One biased qubit and two modes with tilted and anisotropic coupling

With Pauli matrices X, Y, Z and untruncated oscillators a and b, in units of a's quantum,
H = 0.5X + 1.5Z + a†a + b†b + (0.6X + 0.3Z)(a + a†) + [(0.8X + 0.4iY)b† + h.c.].
Bound the ground energy E from below, by sums of squares and by constraints on the ground state's moments.

Bounds are rounded outwards (lower ones down, upper ones up). Gaps and percentages come from the printed numbers, unless stated otherwise.

H is real. A Ritz state with up to 10 quanta gives E ≤ −2.30414531, which is S ≈ 0.723 below the uncoupled level at −1.581. Dropping the squares A†A with A = 0.6X + 0.3Z + a and A†A with A = 0.8X + 0.4iY + b leaves −1.25 + 0.5X + 2.14Z, so E ≥ −3.4477, a gap of 1.6 S.

Any other squares A†A may be dropped too, if what remains acts on the qubit alone. Letting A combine a, a†, b, b† and qubit operators of the same symmetry gives −2.4130, closing 90% of that gap. Further terms in A, the best pair first, with the runners-up in brackets:
Zb and Zb†: −2.3429, 97% closed (in their place, the pair with Za would reach about −2.3754 and that with Xb −2.3774).
Xa and Xa†: −2.3268, 98% closed (in their place, the pair with Xb would reach about −2.3287 and that with iYb −2.3288).
Xb and Xb†: −2.3098, 99.5% closed (in their place, the pair with iYa would reach about −2.3174 and that with iYb −2.3221).
iYa and iYa†: −2.3053, 99.9% closed (in their place, the pair with Za would reach about −2.3068 and that with iYb −2.3083).

Pruned and rounded, such a certificate is H = R + Σ Qᵢⱼvᵢ†vⱼ, with Q positive semidefinite and given by its lower triangle:
v = (1, X, iY, a, a†, b, b†, Xa, Zb, Zb†),
Q = [0.283; 0.25, 1.116; −0.33, −0.793, 0.848; 0.009, 0.133, −0.085, 0.135; 0.052, 0.113, −0.085, 0, 0.023; −0.047, 0.268, −0.084, −0.019, −0.013, 0.458; 0.047, 0.167, −0.131, 0.013, 0.019, 0.028, 0.028; 0.354, −0.061, −0.3, 0, 0, 0, 0, 0.842; 0.09, 0.086, 0.156, 0.036, 0.031, 0.043, 0.004, 0, 0.437; −0.09, −0.267, 0.209, −0.031, −0.036, −0.004, −0.043, 0, −0.028, 0.077].
Expanding reproduces H's terms with oscillators, for example:
Xa: 0.354 + 0.133 + 0.113 = 0.6
Za: 0.3
Xb: 0.268 + 0.167 + 0.156 + 0.209 = 0.8
iYb: −0.086 − 0.267 + 0.084 − 0.131 = −0.4
a†a: 0.135 + 0.023 + 0.842 = 1
b†b: 0.458 + 0.028 + 0.437 + 0.077 = 1
a: 0.009 + 0.052 − 0.061 = 0
b: −0.047 + 0.047 = 0
iYa: 0.085 − 0.085 = 0
Zb: 0.09 − 0.09 = 0
What remains is R = −2.375, so E ≥ −2.375. This short version closes 94% of the first gap.

Allowing every A that is linear in the oscillators is the same as minimizing ⟨H⟩ over moments of degree 2 with all ⟨A†A⟩ ≥ 0, and gives −2.30504. An eigenstate also has ⟨[H, O]⟩ = 0, which that optimum violates. Of the most violated cases, these four gain most, with shares from unrounded bounds:
[H, Zb] = −0.4X − 0.8iY − iYb − Zb − 1.2i(Yab + Ya†b) + 0.8(Xb² − Xb†b) − 1.6i(Yb² + Yb†b) has the mean 0.020. Imposed alone, it closes 7.9% of what is left.
[H, Za] = −0.3 − 0.6iY − iYa − Za − 1.2i(Ya² + Ya†a) + 0.8(Xab − Xb†a) − 1.6i(Yab + Yb†a) has the mean 0.015. Imposed alone, it closes 4.7% of what is left.
[H, iYb] = 0.4 − 0.8Z + 3Xb − iYb − Zb + 0.6(Xab + Xa†b) − 1.2(Zab + Za†b) − 1.6(Zb² + Zb†b) has the mean 0.021. Imposed alone, it closes 2.8% of what is left.
[H, Xb] = −0.8 + 0.4Z − Xb + 3iYb + 0.6i(Yab + Ya†b) − 0.8(Zb² − Zb†b) has the mean 0.0080. Imposed alone, it closes 1.9% of what is left.
A ground state has ⟨O†[H, O]⟩ ≥ 0 as well, since O cannot lower its energy. The cases that limit the fourth moments are
O = a²: ⟨1.2Xa†²a + 0.6Za†²a + 2a†²a²⟩ ≤ 0.
O = ab: ⟨0.8Xa†b†a + 0.4iYa†b†a + 0.6Xa†b†b + 0.3Za†b†b + 2a†b†ab⟩ ≤ 0.
O = b²: ⟨1.6Xb†²b + 0.8iYb†²b + 2b†²b²⟩ ≤ 0.

In the table O runs over the products whose commutator fits the degree, and ⟨Oᵢ†[H, Oⱼ]⟩ is a positive matrix.
constraints | moments | lower bound | gap/S | time
degree 2: squares | 32 | −2.30504 | 0.0012 | 9 ms
and [H, O] | 32 | −2.30453 | 5.3e-4 | 10 ms
and O†[H, O] | 32 | −2.30453 | 5.3e-4 | 10 ms
degree 4: squares alone | 145 | −2.30504 | 0.0012 | 50 ms
and O†[H, O] for O = a², ab, b² | 145 | −2.30429 | 2.0e-4 | 40 ms
and [H, O] | 145 | −2.304209 | 8.8e-5 | 60 ms
and O†[H, O] | 145 | −2.30414534 | 4.1e-8 | 0.1 s
Squares of degree 4 alone gain nothing, as their quartic terms cannot cancel. The solver's residuals are bounded with the ground state's ‖aᵏψ‖ ≤ 0.9ᵏ and ‖bᵏψ‖ ≤ 1.2ᵏ, which follow from taking those powers for O. Maximizing ⟨H⟩ under the last row's constraints gives E ≤ −2.3041453 with no trial state.

With ⟨H⟩ held below the Ritz bound, the sixth row encloses these moments of the equal mixture of ground states:
moment | first row's optimum (uncertified) | proved
⟨X⟩ | −0.626 | [−0.6295, −0.6292]
⟨Z⟩ | −0.688 | [−0.6879, −0.6877]
⟨Xa⟩ | −0.422 | [−0.4220, −0.4218]
⟨Za⟩ | −0.377 | [−0.3789, −0.3787]
⟨Xb⟩ | −0.465 | [−0.4644, −0.4642]
⟨iYb⟩ | 0.153 | [0.1528, 0.1529]
⟨a²⟩ | 0.366 | [0.3667, 0.3669]
⟨a†a⟩ | 0.347 | [0.3487, 0.3490]
⟨b†b⟩ | 0.292 | [0.2919, 0.2922]